Casimir bounds for a Heisenberg magnet on a graph of ten sites and 14 bonds

Site i has spin sᵢ and spin vector Sᵢ (ħ = 1). Enclose the lowest eigenvalue E₀ of
  (a) H = 5S₁·S₂ + 5S₁·S₃ + 3S₁·S₄ + 5S₂·S₅ + 5S₃·S₆ + 4S₄·S₆ + 4S₄·S₇ + 4S₄·S₈ + 5S₅·S₉ + 3S₅·S₁₀ + 4S₆·S₁₀ + 4S₇·S₁₀ + 5S₈·S₉ + 4S₈·S₁₀, with spin 5/2 on sites 1, 3, 4, 5, 9 and 10; 1/2 on sites 2, 6, 7 and 8
  (b) H = S₁·S₂ + S₁·S₃ + S₁·S₄ + S₂·S₅ + S₃·S₆ + S₄·S₆ + S₄·S₇ + S₄·S₈ + S₅·S₉ + S₅·S₁₀ + S₆·S₁₀ + S₇·S₁₀ + S₈·S₉ + S₈·S₁₀, with all spins 1/2

Bounds are rounded outwards (lower ones down, upper ones up). Percentages come from the rounded numbers as printed.

(a) Giving each term its own lowest eigenvalue, E₀ ≥ −217. Larger blocks can do better, and the addition of angular momenta solves some of them.

If the spins of two groups of sites add up to p ≥ q, the scalar product of their spin vectors is at least −q(p + 1). Allowing stars (a site with some of its neighbours), write H as the sum of the left sides in
  S₁·(S₂ + S₃) ≥ −(5/2)·4 = −10
  3S₁·(S₂ + S₃ + S₄) ≥ −3·(5/2)·(13/2) = −195/4
  S₂·(S₁ + S₅) ≥ −(1/2)·6 = −3
  S₃·(S₁ + S₆) ≥ −10
  S₅·(S₂ + S₉) ≥ −10
  3S₅·(S₂ + S₉ + S₁₀) ≥ −195/4
  4S₆·(S₃ + S₄ + S₁₀) ≥ −4·(1/2)·(17/2) = −17
  4S₇·(S₄ + S₁₀) ≥ −4·(1/2)·6 = −12
  4S₈·(S₄ + S₉ + S₁₀) ≥ −17
  S₉·(S₅ + S₈) ≥ −10
The shared terms add up: 1 + 3 + 1 = 5 for S₁·S₂, S₁·S₃, S₅·S₉; 1 + 1 + 3 = 5 for S₂·S₅; 1 + 4 = 5 for S₃·S₆; 4 + 1 = 5 for S₈·S₉. So E₀ ≥ −373/2 = −186.5. Allowing bipartite blocks (two groups with every bond between them) gains nothing.

For an upper bound, take the state with
  S₁ and S₃ + S₄ (spin 5) coupled to spin 5/2 up, with scalar product −15 and ⟨S₁ᶻ⟩ = −25/14, ⟨S₃ᶻ⟩ = ⟨S₄ᶻ⟩ = 15/7
  S₂ + S₉ + S₁₀ (spin 11/2) and S₅ + S₇ + S₈ (spin 7/2) coupled to spin 2 up, with scalar product −91/4 and ⟨S₂ᶻ⟩ = 13/33, ⟨S₅ᶻ⟩ = −5/3, ⟨S₇ᶻ⟩ = ⟨S₈ᶻ⟩ = −1/3, ⟨S₉ᶻ⟩ = ⟨S₁₀ᶻ⟩ = 65/33
  S₆ᶻ = −1/2
In a group of sites at its largest spin p, Sᵢ acts as sᵢ/p times the group's spin, and an inner bond gives sᵢsⱼ. The moments follow from a rule: if spins p and q are coupled to total spin S with Sᶻ = S, the first has the mean z component [S(S+1) + p(p+1) − q(q+1)]/(2S + 2). A bond between separate factors of the state gives ⟨Sᵢᶻ⟩⟨Sⱼᶻ⟩. This gives ⟨H⟩ = 5·(−25/14)·(13/33) + 5·(−15/2) + 3·(−15/2) + 5·(−65/44) + 5·(15/7)·(−1/2) + 4·(15/7)·(−1/2) + 4·(15/7)·(−1/3) + 4·(15/7)·(−1/3) + 5·(−325/44) + 3·(−325/44) + 4·(−1/2)·(65/33) + 4·(−65/44) + 5·(−65/44) + 4·(−65/44) ≤ −168.4956.

Hence −186.5 ≤ E₀ ≤ −168.4956, a gap of 11% of the trial energy's depth below the spectrum's mean (at 0).

(b) Term by term, E₀ ≥ −21/2.

Allowing stars, write H as the sum of the left sides in
  S₂·(S₁ + S₅) ≥ −(1/2)·2 = −1
  S₃·(S₁ + S₆) ≥ −1
  S₄·(S₁ + S₆ + S₇ + S₈) ≥ −(1/2)·3 = −3/2
  S₉·(S₅ + S₈) ≥ −1
  S₁₀·(S₅ + S₆ + S₇ + S₈) ≥ −3/2
So E₀ ≥ −6. Allowing bipartite blocks gains nothing.

For an upper bound, take 3a + 3b + 3c + 2d, where a = (1,2)(3,6)(4,7)(5,10)(8,9), b = (1,2)(3,6)(4,8)(5,9)(7,10), c = (1,3)(2,5)(4,6)(7,10)(8,9), d = (1,4)(2,5)(3,6)(7,9)(8,10) are products of singlets (↑↓ − ↓↑)/√2. Between two of them, Sᵢ·Sⱼ is −3/4 or 3/4 times the overlap if their bonds link i to j in an odd or even number of steps, and otherwise 0. So
  ⟨a|H|a⟩ = (3/4)(−1 − 1 − 1 − 1 − 1) = −15/4
  ⟨a|b⟩ = 1/4, ⟨a|H|b⟩ = (3/16)(−1 − 1 − 1 − 1 − 1 − 1 − 1 − 1 − 1) = −27/16
  ⟨a|c⟩ = 1/8, ⟨a|H|c⟩ = (3/32)(−1 − 1 − 1 − 1 − 1 − 1 − 1 − 1 − 1 − 1 − 1) = −33/32
  ⟨a|d⟩ = 1/8, ⟨a|H|d⟩ = (3/32)(−1 − 1 − 1 − 1 − 1 − 1 − 1 − 1 − 1 − 1 − 1) = −33/32
  ⟨b|H|b⟩ = (3/4)(−1 − 1 − 1 − 1 − 1) = −15/4
  ⟨b|c⟩ = 1/8, ⟨b|H|c⟩ = (3/32)(−1 − 1 − 1 − 1 − 1 − 1 − 1 − 1 − 1 − 1) = −15/16
  ⟨b|d⟩ = 1/8, ⟨b|H|d⟩ = (3/32)(−1 − 1 − 1 − 1 − 1 − 1 − 1 − 1 − 1 − 1 − 1) = −33/32
  ⟨c|H|c⟩ = (3/4)(−1 − 1 − 1 − 1 − 1) = −15/4
  ⟨c|d⟩ = 1/4, ⟨c|H|d⟩ = (3/16)(−1 − 1 − 1 − 1 − 1 − 1 − 1 − 1) = −3/2
  ⟨d|H|d⟩ = (3/4)(−1 − 1 − 1 − 1) = −3
and ⟨H⟩ = [9·(−15/4) + 18·(−27/16) + 18·(−33/32) + 12·(−33/32) + 9·(−15/4) + 18·(−15/16) + 12·(−33/32) + 9·(−15/4) + 12·(−3/2) + 4·(−3)]/[9 + 18·(1/4) + 18·(1/8) + 12·(1/8) + 9 + 18·(1/8) + 12·(1/8) + 9 + 12·(1/4) + 4] = −3549/736 ≤ −4.8220.

Hence −6 ≤ E₀ ≤ −4.8220, a gap of 24% of the trial energy's depth below the spectrum's mean (at 0). Numerically (uncertified) E₀ ≈ −5.5156, so the upper bound has 59% of the slack.